Using the spin of an open shell in a 2-RDM bound: 4 electrons in 6 orbitals of ZnSi at 3.40 Å

ZnSi, with its nuclei 3.40 Å apart along z. We keep 4 electrons in 6 localized ROHF/def2-TZVP orbitals of the triplet, and freeze the other 40. Filled in the mean field: 1 = s(Zn). Half filled: 2 = px(Si), 3 = py(Si). Empty: 4 = px(Zn), 5 = py(Zn), 6 = pz(Si).

H = Σ h_pq E_pq + ½ Σ (pq|rs)(E_pq E_rs − δ_qr E_ps), where E_pq = a_p†a_q + b_p†b_q, and a and b annihilate up and down electrons. Our bounds are for this finite model, defined by these rounded integrals, with h_pq = h_qp, (pq|rs) = (qp|rs) = (rs|pq) and all others zero. All energies are in millihartree.
h11 = −935, h22 = −892, h33 = −892, h44 = −697, h55 = −697, h66 = −895, h16 = 33
(11|11) = 310, (11|22) = 157, (11|33) = 157, (11|44) = 278, (11|55) = 278, (11|66) = 177, (22|22) = 351, (22|33) = 312, (22|44) = 145, (22|55) = 142, (22|66) = 321, (33|33) = 351, (33|44) = 142, (33|55) = 145, (33|66) = 321, (44|44) = 277, (44|55) = 246, (44|66) = 156, (55|55) = 277, (55|66) = 156, (66|66) = 372
(12|12) = 2, (13|13) = 2, (14|14) = 58, (15|15) = 58, (16|16) = 16, (23|23) = 20, (24|24) = 5, (26|26) = 20, (35|35) = 5, (36|36) = 20, (45|45) = 16, (46|46) = 4, (56|56) = 4
(11|16) = 30, (11|24) = 11, (11|35) = 11, (22|16) = −33, (22|24) = −23, (22|35) = −19, (33|16) = −33, (33|24) = −19, (33|35) = −23, (44|16) = 28, (44|24) = 12, (44|35) = 10, (55|16) = 28, (55|24) = 10, (55|35) = 12, (66|16) = −40, (66|24) = −19, (66|35) = −19
(12|14) = 6, (12|26) = −4, (12|46) = 1, (13|15) = 6, (13|36) = −4, (13|56) = 1, (14|26) = −2, (14|46) = 13, (15|36) = −2, (15|56) = 13, (16|24) = 6, (16|35) = 6, (23|25) = −2, (23|34) = −2, (23|45) = 1, (24|35) = 4, (25|45) = 1, (26|46) = −2, (34|45) = 1, (36|56) = −2

How cheaply can we narrow the window on the energy E of the lowest triplet, and how much comes from its spin alone? The variational 2-RDM (two-electron reduced density matrix) lower bound, or bootstrap, is a semidefinite program. Its unknowns are the one- and two-body moments (expectation values), and it minimizes ⟨H⟩ under conditions that the true state meets. The moments that it finds, the minimizer, need not be those of any state. They can be taken real, and averaged over spin rotations and the changes of orbitals' signs that leave H unchanged. For an open shell, averaging over rotations makes the program smaller but the bound weaker. We start with the sum rules ⟨N⟩ = 4, ⟨E_pq N⟩ = 4⟨E_pq⟩ and ⟨S²⟩ = 2, and with ⟨O†O⟩ ≥ 0 for every O that removes two electrons (the P condition), adds two (Q) or moves one (G). Our plan from the start is to take the state with Sz = S in place of the average over rotations. In the first step we compare that with some cheap conditions, and then we set a target for the gap. At each later step we try further conditions, going on to larger ones, up to a limit, if none gains much. We shortlist them by their results, and from that list keep the cheapest that meets the target, or else the cheapest that gains at least three quarters as much as the best.

For orbital 1, say, α1 = a1†a1, β1 = b1†b1, α1′ = 1 − α1, n1 = E11, m1 = 2 − n1, q1 = n1 − 1, and z1, s1 and d1 project on zero, single and double occupation. A configuration lists the number of electrons in each orbital. The upper bound comes from a trial state, here the lowest triplet eigenvector, at −2445.851. Its main configurations, with their weights rounded down, are 211000 95.6%, 011200 1.8%, 011020 1.8%, 101101 0.20%, 110011 0.20%, 111001 0.10%. Numbers are computed in floating point unless they are called proved. Proved bounds are rounded outwards. Unproved energies and gains can be off by 1 in their last digit, as we round them so that they add up. Working uses the printed numbers, an expectation value given without working uses the unrounded moments, and a 0 may be a small number rounded.

Step 1. P, Q and G give −2448.901, which leaves a gap of 3.050. We show a few of the moments, rounded, in units of 10⁻⁴. We mostly pick ones that differ a lot from the trial state's, or that a test below depends on.
moment | meaning | trial state | minimizer
n6 | electrons in pz(Si) | 62 | 347
z1 | s(Zn) empty | 378 | 430
m1n6 | holes in s(Zn) times electrons in pz(Si) | 70 | 553
n5n6 | electrons in py(Zn) times electrons in pz(Si) | 21 | 260
E61 | an electron from s(Zn) to pz(Si) | −109 | −552
E65² | a pair from py(Zn) to pz(Si) | 53 | 172
E21E62 | electrons from s(Zn) to px(Si) and from px(Si) to pz(Si) | 375 | 1477
Against the trial state, the minimizer changes the terms of H that move no electrons by +3.48. Among the others, it saves most on moving an electron from s(Zn) to pz(Si) (−2.30), then a pair from s(Zn) to pz(Si) (−1.34), then a pair from s(Zn) to px(Zn) (−0.73).

To find the numbered tests, we scan thousands of simple inequalities at the minimizer, and pick a few that it breaks, favouring short ones with a large estimated gain.

(1) An orbital that is empty or doubly occupied acts as a spin ½ (Anderson's pseudospin), which adding a pair flips. W = ¼[(n5 − 1)(n6 − 1) + (E56² + E65²)] is a product of the pseudospins of py(Zn) and pz(Si). It is ¼ or −¾ if neither is singly occupied, and otherwise 0. So W ≤ ¼(1 − s6).
⟨¼(1 − s6) − W⟩ = ⟨¼ n5 + ½ d6 − ¼ n5n6 − ½ E65²⟩ = ¼(454) + ½(46) − ¼(260) − ½(172) = −14.5, which is impossible. The trial state gives 68. Mixing in 14.5/82.5 ≈ 18% of the trial state would repair it, so alone it can close at most that much of the gap.

Erdahl's T2 condition is ⟨O†O + OO†⟩ ≥ 0 for any sum O of products of a creator followed by two annihilators. The three-body terms cancel.
(2) This tests the amplitude for moving an electron from s(Zn) to pz(Si) with the T2 operators u = b1†a1a6, v = b2†a1a2 and w = b3†a1a3, writing (u,v) for ⟨u†v + vu†⟩.
(u,u) = ⟨α1β1′α6 + α1′β1α6′⟩ = ⟨α1′ − α1′β1′ − α1′α6 + β1′α6⟩ = 453 − 430 − 162 + 114 = −25, which is already impossible
(v,v) = ⟨α1α2β2′ + α1′α2′β2⟩ = ⟨α2 − α1′α2 + α1′β2 − α2β2⟩ = 4913 − 148 + 168 − 0 = 4933
(w,w) = ⟨α1α3β3′ + α1′α3′β3⟩ = ⟨α3 − α1′α3 + α1′β3 − α3β3⟩ = 4913 − 148 + 168 − 0 = 4933
(u,v) = ⟨−a6†b2†b1a2⟩ = −400
(u,w) = ⟨−a6†b3†b1a3⟩ = −400
(v,w) = ⟨−a2†b3†b2a3⟩ = 1612
For O = 20u + v + w, (O,O) = 400(−25) + 4933 + 4933 + 40(−400) + 40(−400) + 2(1612) = −28910, which is impossible. The trial state gives 7690. So alone it can close at most 28910/36600 ≈ 79% of the gap.

(3) X = β1′ + α6 − α1′ takes integer values, so X(X − 1) ≥ 0.
⟨½X(X − 1)⟩ = ⟨α1′ − α1′β1′ − α1′α6 + β1′α6⟩ = 453 − 430 − 162 + 114 = −25, which is impossible. The trial state gives 7.6.

Braces limit O to some orbitals. Three sets in braces give the orbitals for each of O's three factors. We can ask that a few orbitals have a positive reduced density matrix, with only the electron numbers and spins that the other orbitals can complete. Its higher moments are new unknowns, shared with any other condition on those orbitals.
A condition's cost is its number of Lagrange multipliers: one for an equation or inequality, and r(r + 1)/2 for each spin block with r rows, which makes 2034 for P, Q and G. Its least eigenvalue is that of its matrix at the current minimizer, in the moments' units, with a row for each distinct product of operators. Its gain is the rise in the bound when we add it and solve again. A density matrix has a row for each allowed state. Higher moments are chosen to make the least eigenvalue as large as possible, even where kept conditions share them.
Instead of averaging over rotations, we can take the member |ψ⟩ of the multiplet with Sz = S. Its up and down moments are then separate unknowns, the sum rules say that N↑ − 3, N↓ − 1 and S₊ = Σ a_p†b_p annihilate it, and each block has one change in Sz instead of one spin.
To search for good orbitals for a type of condition, we estimate the gains of many choices, solve with up to three of the most promising, and list the best. Other candidates may just take the orbitals of a numbered test. In all we solve with 14 conditions, and list 10.
condition | cost | least eigenvalue | gain
(2) alone | 1 | – | 0.449
(1) alone | 1 | – | 0.006
(2) with any coefficients | 6 | −73 | 0.453
density matrix of {1,6} | 14 | −6.4 | 0.146
density matrix of {5,6} | 14 | −8.1 | 0.025
density matrix of {1,2,6} | 77 | −20 | 0.548
T2 on {4,5}†{2,3}{4,5} | 172 | −115 | 0.173
density matrices of {1,2,6}, {1,3,6} and {1,5,6} | 231 | −20 | 0.985
T2 on {1,2,6} | 423 | −187 | 0.378
P, Q and G for Sz = S | 5772 | – | 2.400
Taking Sz = S gains most in this table, but we put a low cap on the others' cost. Adding all of T1 instead, as defined below, would gain 0.702 at a cost of 2695. As planned, we take Sz = S from now on, and the gap falls to 0.650. We set a target of 0.07.

Step 2.
moment | meaning | trial state | minimizer
n6 | electrons in pz(Si) | 62 | 192
m1n6 | holes in s(Zn) times electrons in pz(Si) | 70 | 285
q2n6 | excess electrons in px(Si) times electrons in pz(Si) | −21 | −98
α2 − β2 | spin density of px(Si) | 9966 | 9895
α6 − β6 | spin density of pz(Si) | 15 | 112

T1 is like T2, but for products of three annihilators. The negative eigenvalues of the whole T1 matrix, over spin orbitals, add up to −314 in those units, with most weight on products of the orbitals 116 (15%), 145 (9%), 236 (9%) and 114 (8%). Those of T2 add up to −2388, led by 1†24 (5%), 1†35 (5%), 4†16 (5%) and 5†16 (5%).

(4) This tests the amplitude for moving two electrons from px(Si) and py(Si) to px(Zn) and py(Zn) with the T1 operators u = a1a4a5, v = a2a3a6 and w = a1a2a3.
(u,u) = ⟨α1α4α5 + α1′α4′α5′⟩ = ⟨α1′ − α1′α4 − α1′α5 + α4α5⟩ = 419 − 214 − 214 + 13 = 4
(v,v) = ⟨α2α3α6 + α2′α3′α6′⟩ = ⟨1 − α2 − α3 − α6 + α2α3 + α2α6 + α3α6⟩ = 10000 − 9905 − 9905 − 152 + 9832 + 67 + 67 = 4
(w,w) = ⟨α1α2α3 + α1′α2′α3′⟩ = ⟨α1′ − α1′α2 − α1′α3 + α2α3⟩ = 419 − 343 − 343 + 9832 = 9565
(u,v) = 0
(u,w) = ⟨a4†a5†a3a2⟩ = −364
(v,w) = ⟨−a6†a1 + a6†a1α2 + a6†a1α3⟩ = −(−302) + (−284) + (−284) = −266
For O = 20u + 15v + w, (O,O) = 400(4) + 225(4) + 9565 + 600(0) + 40(−364) + 30(−266) = −10475, which is impossible. The trial state gives 6457. So alone it can close at most 10475/16932 ≈ 62% of the gap.

Spin-resolved P, Q and G count only the part of O|ψ⟩ whose spin equals its Sz = M ≥ 0. With O′ = [S₊, O] and O″ = [S₊, O′], its squared norm is ⟨O†O⟩ − ⟨O′†O′⟩/(2M + 2) + ⟨O″†O″⟩/(2(2M + 2)(2M + 3)).
(5) O = a1a6 leads to M = 0, and has O′ = a6b1 + b6a1 and O″ = −2 b6b1.
⟨O†O⟩ = ⟨α6 − α1′α6⟩ = 152 − 142 = 10
⟨O′†O′⟩ = ⟨α6 + β6 − β1′α6 − α1′β6 − 2 a1†b6†b1a6⟩ = 152 + 40 − 89 − 14 − 2(22) = 45
⟨O″†O″⟩ = ⟨4 β6 − 4 β1′β6⟩ = 4(40) − 4(40) = 0
So the part with that spin has a squared norm proportional to 12⟨O†O⟩ − 6⟨O′†O′⟩ + ⟨O″†O″⟩ = 12(10) − 6(45) + 0 = −150, which is impossible. The trial state gives 6.9.

(6) X = β4 + β5 + α6 − α1′ takes integer values, so X(X − 1) ≥ 0.
⟨½X(X − 1)⟩ = ⟨α1′ − α1′β4 − α1′β5 − α1′α6 + β4β5 + β4α6 + β5α6⟩ = 419 − 182 − 182 − 142 + 0 + 31 + 31 = −25, which is impossible. The trial state gives 8.8. So alone it can close at most 25/33.8 ≈ 74% of the gap.

The Brillouin conditions are ⟨[H, E_pq]⟩ = 0, which holds in any eigenstate.
We solve with 26 conditions, and list 12. From a long list like this one we also drop some at random, but never the best of all.
condition | cost | least eigenvalue | gain
(4) alone | 1 | – | 0.065
(6) alone | 1 | – | 0.031
(5) alone | 1 | – | 0.015
(4) with any coefficients | 6 | −17 | 0.078
Brillouin conditions | 15 | – | 0.000
density matrix of {1,5,6} | 116 | – | 0.104
T1 on {1,2,3,6} | 620 | −14 | 0.105
spin-resolved Q | 906 | 1.9 | 0.000
spin-resolved P | 906 | −20 | 0.050
T2 on {1,4,6} | 1422 | −37 | 0.066
T1 on {1,3,4,5,6} | 2660 | −46 | 0.223
spin-resolved G | 3960 | −15 | 0.083
Nothing comes from the Brillouin conditions, since P, Q and G are the same in any orbitals, so that no rotation of the minimizer can lower its energy. We keep T1 on {1,3,4,5,6}, and the gap falls to 0.427.

Step 3.
moment | meaning | trial state | minimizer
n6 | electrons in pz(Si) | 62 | 135
q3n6 | excess electrons in py(Si) times electrons in pz(Si) | −21 | −61
α2 − β2 | spin density of px(Si) | 9966 | 9920
α6 − β6 | spin density of pz(Si) | 15 | 76
E61 | an electron from s(Zn) to pz(Si) | −109 | −195

The negative eigenvalues of T1 add up to −107, led by 145 (16%), 236 (13%), 115 (10%) and 114 (9%). Those of T2 add up to −911, led by 1†24 (4%), 4†14 (4%), 4†16 (3%) and 1†11 (3%).

(7) This tests the amplitude for moving an electron from s(Zn) to pz(Si) with the T1 operators u = a2a3a6, v = a1a3a4, w = a1a2a5 and x = a1a2a3.
(u,u) = ⟨α2α3α6 + α2′α3′α6′⟩ = ⟨1 − α2 − α3 − α6 + α2α3 + α2α6 + α3α6⟩ = 8
(v,v) = ⟨α1α3α4 + α1′α3′α4′⟩ = ⟨α1′ − α1′α3 − α1′α4 + α3α4⟩ = 53
(w,w) = ⟨α1α2α5 + α1′α2′α5′⟩ = ⟨α1′ − α1′α2 − α1′α5 + α2α5⟩ = 47
(x,x) = ⟨α1α2α3 + α1′α2′α3′⟩ = ⟨α1′ − α1′α2 − α1′α3 + α2α3⟩ = 9532
(u,v) = ⟨a2†a6†a4a1⟩ = −18
(u,w) = ⟨−a3†a6†a5a1⟩ = 2
(u,x) = ⟨−a6†a1 + a6†a1α2 + a6†a1α3⟩ = −259
(v,w) = ⟨a2†a5†a4a3⟩ = −44
(v,x) = ⟨a4†a2α1′ − a4†a2α3⟩ = −248
(w,x) = ⟨−a5†a3α1′ + a5†a3α2⟩ = 172
For O = 20u + 13v + 7w + x, (O,O) = 400(8) + 169(53) + 49(47) + 9532 + 520(−18) + 280(2) + 40(−259) + 182(−44) + 26(−248) + 14(172) = −7216, which is impossible. The trial state gives 2677. So alone it can close at most 7216/9893 ≈ 73% of the gap.

We solve with 15 conditions, and list 11.
condition | cost | least eigenvalue | gain
(7) alone | 1 | – | 0.023
density matrix of {1,4,6} | 116 | – | 0.052
T1 on {1,2,3,6} | 620 | −5.2 | 0.006
spin-resolved P | 906 | −3.4 | 0.005
spin-resolved Q | 906 | 0 | 0.000
T2 on {1,4,6} | 1422 | −6.5 | 0.025
T1 on {1,2}{2,3}{3,4,5,6} | 1442 | −13 | 0.033
T2 on {1,4,6}†{2,4}{1,4,6} | 2592 | −14 | 0.045
T1 on {1,2,4,5,6} | 2660 | −9.9 | 0.072
spin-resolved G | 3960 | −3.5 | 0.040
all of T1 | 8610 | −15 | 0.203
The last addition has cut the gain of T1 on {1,2,3,6} from 0.105 to 0.006. We keep all of T1, and the gap falls to 0.224.

Step 4. The unit is now 10⁻⁵.
moment | meaning | trial state | minimizer
n6 | electrons in pz(Si) | 617 | 1059
q3n5 | excess electrons in py(Si) times electrons in py(Zn) | −195 | −407
α2 − β2 | spin density of px(Si) | 99658 | 99384
α6 − β6 | spin density of pz(Si) | 151 | 517
E61 | an electron from s(Zn) to pz(Si) | −1089 | −1552
Against the trial state, the minimizer changes the terms of H that move no electrons by +0.424. Among the others, it saves most on moving an electron from s(Zn) to pz(Si) (−0.183), then a pair from s(Zn) to pz(Si) (−0.180), then two electrons from s(Zn) and px(Si) to px(Zn) and pz(Si) (−0.093).

The whole T1 matrix has hardly any negative part. The negative eigenvalues of T2 add up to −3847, led by 4†16 (4%), 5†16 (4%), 4†14 (4%) and 5†15 (4%).

(8) X = α3 + β4 + α5 − α1′ takes integer values, so X(X − 1) ≥ 0.
⟨½X(X − 1)⟩ = ⟨α1′ − α1′α3 − α1′β4 − α1′α5 + α3β4 + α3α5 + β4α5⟩ = 4147 − 3884 − 1850 − 2028 + 1803 + 1778 + 0 = −34, which is impossible. The trial state gives 0.2.

We solve with 15 conditions, and list 11.
condition | cost | least eigenvalue | gain
(8) alone | 1 | – | 0.001
density matrix of {1,2,4} | 116 | – | 0.015
spin-resolved P | 906 | 0 | 0.000
spin-resolved Q | 906 | 42 | 0.000
T2 on {1,3,5} | 1422 | −40 | 0.003
T1 on {1,2,4,5,6} | 2660 | 0.31 | 0.000
T1 on {1,2,3,4,5} | 2660 | 0.05 | 0.000
spin-resolved G | 3960 | −23 | 0.038
T2 on {1,3,5}†{2,5}{1,3,5,6} | 4884 | −40 | 0.014
T2 on {1,2,3,4,5}†{2,3}{1,2,3,4,5} | 14600 | −49 | 0.028
T2 on {1,3,4,5,6}†{3,4,5,6}{1,3,4,5,6} | 31620 | −106 | 0.125
We keep T2 on {1,3,4,5,6}†{3,4,5,6}{1,3,4,5,6}, and the gap falls to 0.099.

Step 5.
moment | meaning | trial state | minimizer
n6 | electrons in pz(Si) | 617 | 826
q3 | excess electrons in py(Si) | −195 | −301
α3 − β3 | spin density of py(Si) | 99658 | 99517
α6 − β6 | spin density of pz(Si) | 151 | 336
E61 | an electron from s(Zn) to pz(Si) | −1089 | −1304

The negative eigenvalues of T2 add up to −984, led by 4†14 (6%), 4†24 (5%), 1†16 (4%) and 4†46 (3%).

We solve with 6 conditions, and list 5.
condition | cost | least eigenvalue | gain
density matrix of {2,4,5} | 116 | – | 0.005
spin-resolved P | 906 | −0.25 | 0.000
spin-resolved Q | 906 | 28 | 0.000
spin-resolved G | 3960 | −8.1 | 0.011
T2 on {1,2,4,5,6} | 33350 | −34 | 0.041
We keep T2 on {1,2,4,5,6}, and the gap falls to 0.058.

T2′ extends T2 by letting each of its two squares add its own single annihilators, on any of the same orbitals, to O.
That meets the target. All three spin-resolved conditions, in place of our additions, would leave 0.529. Leaving out each addition in turn would lose 0.000, 0.034, 0.036 and 0.041. So T1 on {1,3,4,5,6}, the costliest that the target can spare, could now be dropped, which would save 2660 and leave a gap of 0.058. For comparison, P, Q and G for Sz = S would leave 0.224 with all of T1 at a cost of 8610, or 0.000 with all of T2′ at a cost of 109632.

For the conditions that we kept, the Lagrange multipliers write H as a constant plus terms with nonnegative expectation values (a sum-of-squares certificate, too long to print). Rounding them and the trial state, checking in exact arithmetic and rounding the result outwards proves −2445.910 ≤ E ≤ −2445.851.
Evaluating the certificate in the trial state shows where the remaining gap is, rounded so as to add up: 0.001 in P, 0.018 in G, 0.008 in all of T1, 0.015 in T2 on {1,3,4,5,6}†{3,4,5,6}{1,3,4,5,6} and 0.016 in T2 on {1,2,4,5,6}. The other conditions have under 0.001 each.